Anticommutation bounds for the Γ model on a 16-site fragment of the square lattice

With Pauli matrices X, Y, Z on 16 sites, H is the sum of
YᵢZⱼ + ZᵢYⱼ on i–j = 1–5, 3–4, 6–9, 7–8, 10–14, 11–15, 12–13
XᵢZⱼ + ZᵢXⱼ on i–j = 1–2, 3–7, 4–8, 5–6, 9–13, 11–12, 15–16
XᵢYⱼ + YᵢXⱼ on i–j = 2–6, 4–5, 8–11, 9–10, 12–16, 13–14
Bound its lowest eigenvalue E₀.

Bounds, including those on the stars' eigenvalues, are rounded outwards (lower ones down, upper ones up). Percentages come from the printed bounds.

The 40 terms alone give E₀ ≥ −40×1 = −40. If strings P anticommute in pairs, (Σ cP)² = Σ c². Split H into such groups, and add up their minima:
  Y₁Z₅ + Z₁X₂ ≥ −√2
  Z₁Y₅ + Z₅X₆ + Y₄X₅ ≥ −√3
  Y₃Z₄ + X₃Z₇ ≥ −√2
  Z₃Y₄ + Z₄X₈ + X₄Y₅ ≥ −√3
  Y₆Z₉ + X₅Z₆ + Y₂X₆ ≥ −√3
  Z₆Y₉ + Z₉X₁₃ + X₉Y₁₀ ≥ −√3
  Y₇Z₈ + Z₃X₇ ≥ −√2
  Z₇Y₈ + X₄Z₈ + X₈Y₁₁ ≥ −√3
  Y₁₀Z₁₄ + Y₉X₁₀ ≥ −√2
  Z₁₀Y₁₄ + Y₁₃X₁₄ ≥ −√2
  Y₁₁Z₁₅ + Z₁₁X₁₂ + Y₈X₁₁ ≥ −√3
  Z₁₁Y₁₅ + Z₁₅X₁₆ ≥ −√2
  Y₁₂Z₁₃ + X₁₁Z₁₂ + X₁₂Y₁₆ ≥ −√3
  Z₁₂Y₁₃ + X₉Z₁₃ + X₁₃Y₁₄ ≥ −√3
  X₁Z₂ + X₂Y₆ ≥ −√2
  X₁₅Z₁₆ + Y₁₂X₁₆ ≥ −√2
So E₀ ≥ −8×√2 − 8×√3 ≥ −25.171.

Or split H into stars, each with half of each of one site's bonds. Their lowest eigenvalues are at least −1.367 for {1,2,3,7,10,14,15,16} and −1.708 for {4,5,6,8,9,11,12,13}, so E₀ ≥ −24.6.

From above, take a stabilizer state with Y₃Z₄ = Z₃Y₄ = Y₇Z₈ = Z₇Y₈ = X₁Z₂ = Z₁X₂ = X₅Z₆ = Z₅X₆ = X₁₁Z₁₂ = Z₁₁X₁₂ = X₁₅Z₁₆ = Z₁₅X₁₆ = X₉Y₁₀ = Y₉X₁₀ = X₁₃Y₁₄ = Y₁₃X₁₄ = −1. The other 24 terms average 0, as each anticommutes with one of these (Y₁Z₅ with X₁Z₂, Z₁Y₅ with X₁Z₂, Y₆Z₉ with X₅Z₆, Z₆Y₉ with Z₅X₆, Y₁₀Z₁₄ with Y₉X₁₀, Z₁₀Y₁₄ with X₉Y₁₀, Y₁₁Z₁₅ with X₁₁Z₁₂, Z₁₁Y₁₅ with X₁₁Z₁₂, …). So E₀ ≤ −16×1 = −16.

A Lanczos vector on 65,536 states certifies E₀ ≤ −20.61800. Relative to that upper bound, the groups are 22% off, the stars 19% and the stabilizer state 22%. A moment bound minimizes ⟨H⟩ requiring only ⟨O†O⟩ ≥ 0, for O in the span of 1 and:
  the 48 single Paulis (552 moments after symmetry, 0.2 s): no gain over −40
  the 40 terms, knowing only which anticommute (Lovász): E₀ ≥ −25.081, 22% off
  the terms, with their true products (372 moments, 0.1 s): E₀ ≥ −25.081, 22% off

Uncertified means of each type of term:
term | Lovász | last relaxation | a ground state
YZ | −0.630 | −0.630 | −0.537
ZY | −0.630 | −0.630 | −0.604
XZ | −0.641 | −0.641 | −0.528
ZX | −0.641 | −0.641 | −0.455
XY | −0.607 | −0.607 | −0.441
YX | −0.607 | −0.607 | −0.518